Delsarte–Yudin bounds for 30 particles on the sphere S³ with the image-screened repulsion 1/r − 1/√(r² + 1)

N = 30 classical particles lie on the unit sphere in ℝ⁴, and r is the chord between two. The energy E sums 1/r − 1/√(r² + 1) over all 435 pairs, and E₀ is its minimum.

Bounds are rounded outwards (lower ones down, upper ones up). Gaps come from the printed bounds.

Write 1/r − 1/√(r² + 1) as f(t), with t = x·y = 1 − r²/2. The zonal polynomials of S³ are P₁ = t, P₂ = (4t² − 1)/3, P₃ = 2t³ − t, P₄ = (16t⁴ − 12t² + 1)/5, P₅ = (16t⁵ − 16t³ + 3t)/3, P₆ = (64t⁶ − 80t⁴ + 24t² − 1)/7, … By the addition theorem, each structure factor S_k = 1 + (1/15) Σ_pairs P_k(t) is a sum of squares. For h = Σ c_k P_k,
E = 450 c₀ − 15 h(1) + Σ_pairs (f − h) + 15 Σ_(k≥1) c_k S_k,
so E₀ ≥ 450 c₀ − 15 h(1) if h ≤ f and c₁, c₂, … ≥ 0.

Where should h touch f? The uniform moments are ⟨t^j⟩ = 0, 1/4, 0, 1/8, 0, 5/64, … If S₁ to S_m vanished, a particle's 29 partners would have Σ t^j = 30⟨t^j⟩ − 1 = −1, 13/2, −1, 11/4, −1, 43/32, … up to j = m. Rule m, the Gauss or Radau quadrature for these sums, puts w partners at each root t of a polynomial. As f's derivatives are nonnegative, its Hermite interpolant there is an h ≤ f. Each has c_k ≥ 0, and proves E₀ ≥ 15 Σ w f. The last column is the rule's own 1 + Σ w P_(m+1)(t), which no real configuration can make negative. All entries are calculated from the unrounded t and w.
m | polynomial | t (w) | f(t) | lower bound | S_(m+1)
1 | 29t + 1 | −1/29 (29) | 0.1244 | 54.1 | −8.6
2 | (t + 1)(56t − 11) | −1 (5.6), 0.196 (23.4) | 0.05279, 0.1695 | 63.9 | −8.8
3 | 50t² + 6t − 11 | −0.533 (13.72), 0.413 (15.28) | 0.07519, 0.2446 | 71.55 | −3.8
4 | (t + 1)(66t² − 10t − 11) | −1 (1.85), −0.339 (15.04), 0.491 (12.12) | 0.05279, 0.08961, 0.2872 | 73.87 | −3.0
5 | 16t³ + 6t² − 6t − 1 | −0.760 (5.71), −0.153 (13.3), 0.538 (9.99) | 0.06263, 0.1086, 0.3194 | 74.870 | 0
The rule for m = 6 is the same. Rule 5 has S₇ = 4.7, S₈ = 1.9, S₉ = −1.6, S₁₀ = 0.86, S₁₁ = 0.99.

For an explicit h of degree 5, round the nodes to −0.75, −0.75, −0.15, −0.15, 0.55, 0.55 (doubled where h is tangent). Calculated unrounded and shown to 5 decimals, f's divided differences are
order 0: 0.06312, 0.06312, 0.1089, 0.1089, 0.32862, 0.32862
order 1: 0.04796, 0.0763, 0.11987, 0.31388, 0.78938
order 2: 0.04723, 0.07262, 0.27715, 0.67929
order 3: 0.04232, 0.15733, 0.57448
order 4: 0.08847, 0.32088
order 5: 0.17878
h = 0.06312 + 0.04796(t + 0.75) + 0.04723(t + 0.75)² + 0.04232(t + 0.75)²(t + 0.15) + 0.08847(t + 0.75)²(t + 0.15)² + 0.17878(t + 0.75)²(t + 0.15)²(t − 0.55)
= 0.1291 + 0.1524t + 0.14306t² + 0.20961t³ + 0.31194t⁴ + 0.17878t⁵
= 0.20386 + 0.31308 P₁ + 0.28276 P₂ + 0.1942 P₃ + 0.09748 P₄ + 0.03352 P₅.
Here f − h = (t + 0.75)²(t + 0.15)²(t − 0.55)² f⁽⁶⁾(ξ)/720 ≥ 0, h(1) = 1.1249 and E₀ ≥ 74.86.

Rule 5 violates S₉ ≥ 0. Linear programs go further, with h ≤ f proved in interval arithmetic.
degree | k > 5 held at S_k ≈ 0 | nearest shells t (w) with w ≥ 0.01, uncertified | lower bound | next S_k ≤ −0.002 (k ≤ 20) | seconds
9 | 9 | −0.447 (4.37), −0.085 (10.81), 0.545 (9.61) | 74.959 | S₁₀ = −0.34 | 0.06
10 | 9, 10 | −0.391 (4.95), −0.071 (9.94), 0.545 (9.59) | 74.961 | S₁₁ = −0.0068 | 0.06
11 | 9, 10, 11 | −0.288 (0.46), −0.07 (9.83), 0.545 (9.58) | 74.961 | – | 0.07

The best of 1000 numerical descents has, numerically, 16 kinds of site, with t from −0.882 to 0.632. Its verified energy gives 74.961 ≤ E₀ ≤ 75.201. Random positions average 105.39, so the correlation energy (the amount that the upper bound saves) is 30.19. Relative to the correlation energy, the gap is 70% at degree 1, 37% at 2, 12% at 3, 4.4% at 4, 1.1% at 5, 0.80% at 9, 0.79% at 10 and 0.79% at 11.

Of the remaining gap of 0.240, Σ (f − h) supplies 43.0% (all shares are uncertified, and from unrounded values). Here the trial's pairs are assigned to the relaxed optimum's nearest shell in t:
r | partners, relaxed | partners, trial | share of gap
0.954 | 9.58 | 9.87 | 36.3%
1.463 | 9.83 | 7.33 | 2.5%
1.605 | 0.46 | 4.53 | under 0.1%
1.671 | 4.60 | 2.53 | 0.1%
1.894 | 4.52 | 4.73 | 4.1%
The S_k supply 57.0%. Forbidding P_k at degree 11 adds the last column to the relative gap. A 0 means zero within the solvers' tolerance.
k | c_k | relaxed S_k | trial S_k | share of gap | loss
1 | 0.312 | 0 | 8.6×10⁻⁷ | under 0.1% | 149%
2 | 0.280 | 0 | 0.00045 | 0.8% | 61%
3 | 0.191 | 0 | 0.0020 | 2.4% | 30%
4 | 0.0950 | 0 | 0.0070 | 4.2% | 11%
5 | 0.0350 | 0 | 0.055 | 12.0% | 3.1%
6 | 0 | 0.45 | 0.84 | 0% | 0
7 | 0 | 3.8 | 3.3 | 0% | 0
8 | 0 | 1.6 | 1.1 | 0% | 0
9 | 0.00752 | 0 | 0.29 | 13.9% | 0.30%
10 | 0.00359 | 0 | 0.71 | 16.1% | 0.0081%
11 | 0.00290 | 0 | 0.42 | 7.6% | 0.00095%

No slack term can exceed the gap, so a ground state has every r ≥ 0.53 (by interval bounds on the last f − h; the trial's least is 0.858) and S₁ ≤ 0.240/(15c₁) ≤ 0.052, or |Σx| ≤ 1.3.